Barta's bound for the XXZ model on a pair of 8-rings joined through a linking site

For 17 spins 1/2, H = Σ (SᵢˣSⱼˣ + SᵢʸSⱼʸ + 2 SᵢᶻSⱼᶻ) over 18 bonds: the path 1–2–…–8, the path 9–10–…–16, 1–8, 1–17, 9–16, 9–17. Bound the lowest energy E with total Sᶻ = 1/2, and the step from E to the lowest energy with Sᶻ = 3/2.

Bounds are rounded outwards (lower ones down, upper ones up) unless marked “about”, and the stars' minima are rounded down. Errors and the step's range come from the printed bounds.

Rotating the sublattice {1,3,5,7,9,11,13,15} by π about z (Marshall) makes every exchange element −1/2, so E ≥ min Hψ/ψ for any ψ > 0 on the 24,310 configurations with 8 spins down. If a counts antiparallel bonds, ψ = 1 has Hψ/ψ = 9 − 1.5a. As a is at most 18 and averages 18×2×8×9/(17×16) = 162/17, −18 ≤ E ≤ −5.294.

Take ψ = tᵃ with t = 1.62. Exchanging an antiparallel bond's spins adds −½t^(the change in a) to the diagonal energy. The worst configuration at each a:
a | configurations | down spins of the worst | Hψ/ψ
18 | 1 | {1,3,5,7,9,11,13,15} | −9 − ½(12t⁻² + 6t⁻³) ≥ −11.992
17 | 2 | {2,4,6,8,9,11,13,15} | −8 − ½(3t⁻¹ + 12t⁻² + 2t⁻³) ≥ −11.448
16 | 45 | {1,3,5,7,9,10,13,15} | −7 − ½(t² + 1 + 2t⁻¹ + 9t⁻² + 3t⁻³) ≥ −11.497
15 | 80 | {1,3,5,7,11,13,15,17} | −6 − ½(t³ + 2 + 2t⁻¹ + 10t⁻²) ≥ −11.649
14 | 616 | {1,3,5,7,9,10,13,14} | −5 − ½(3t² + t + t⁻¹ + 6t⁻² + 3t⁻³) ≥ −11.552
13 | 1080 | {2,3,6,7,9,11,13,15} | −4 − ½(t³ + 3t² + t⁻¹ + 6t⁻² + 2t⁻³) ≥ −11.750
12 | 2418 | {1,2,5,7,9,10,13,14} | −3 − ½(4t² + t + 1 + 3t⁻¹ + 3t⁻²) ≥ −11.057
11 | 3688 | {3,5,7,9,10,13,14,17} | −2 − ½(2t³ + 3t² + 2 + 4t⁻²) ≥ −11.951
10 | 4052 | {1,2,5,6,9,10,13,14} | −1 − ½(6t² + 2t + 2t⁻¹) ≥ −11.111
9 | 5036 | {1,2,5,8,10,11,14,15} | −½(2t³ + 5t² + 2) ≥ −11.813
8 | 3110 | {2,3,6,7,10,11,14,15} | 1 − ½(2t³ + 6t²) ≥ −11.125
7 | 2464 | {1,2,3,8,10,11,14,15} | 2 − ½(2t³ + 5t²) ≥ −8.813
6 | 1056 | {2,3,6,7,10,11,12,13} | 3 − ½(2t³ + 4t²) ≥ −6.501
5 | 504 | {1…5,8,10,11} | 4 − ½(2t³ + 3t²) ≥ −4.189
4 | 142 | {2…7,10,11} | 5 − ½(2t³ + 2t²) ≥ −1.876
3 | 14 | {1…7,17} | 6 − ½(t³ + t + 1) ≥ 2.564
1 | 2 | {1…8} | 8 − ½(t³) ≥ 5.874
So E ≥ −11.992. Raising t worsens the row a = 11, and lowering it a = 18. Numerically, those values of a hold 0.80% and 40% of the true state's weight.

For comparison, a star of d bonds with Sᶻ = m has its lowest level at −Δ/4 − ½√((d+1)²/4 + (Δ² − 1)m²) if |m| ≤ (d − 1)/2, where Δ = 2 is the zz coupling. Its polarized states, at Δd/4, lie higher. H is the sum of the stars of 2 and 3 bonds around {1,3,5,7,9,11,13,15}, with the minima −0.5 − ½√(1.5² + 3×0.5²) and −0.5 − ½√(2² + 3×1²), so E ≥ −6×1.367 − 2×1.823 = −11.848.

The eigenvector certifies −10.89292 ≤ E ≤ −10.89291. Barta's and Rayleigh's bounds, each optimized, with parameters counted after symmetry and errors relative to that upper end:
  tᵃ (1 parameter): −11.982 (10%) and −10.218 (6.2%)
  a factor per bond and site (10 parameters, 0.1 s): −11.531 (5.9%) and −10.481 (3.8%)
  + pairs at distance 2 (17 parameters, 0.3 s): −11.462 (5.2%) and −10.751 (1.3%)
  + all pairs (35 parameters, 1 s): −11.079 (1.7%) and −10.849 (0.40%)
Rayleigh's best t is about 2.281, and at its unrounded value Barta's bound is about −26.5.

With 7 spins down, such functions give [−9.957, −9.581]. So by them alone the step lies between −9.957 + 10.849 = 0.892 and −9.581 + 11.079 = 1.498. That sector's eigenvector certifies [−9.64779, −9.64778], and the two eigenvectors narrow the difference to [1.24512, 1.24514].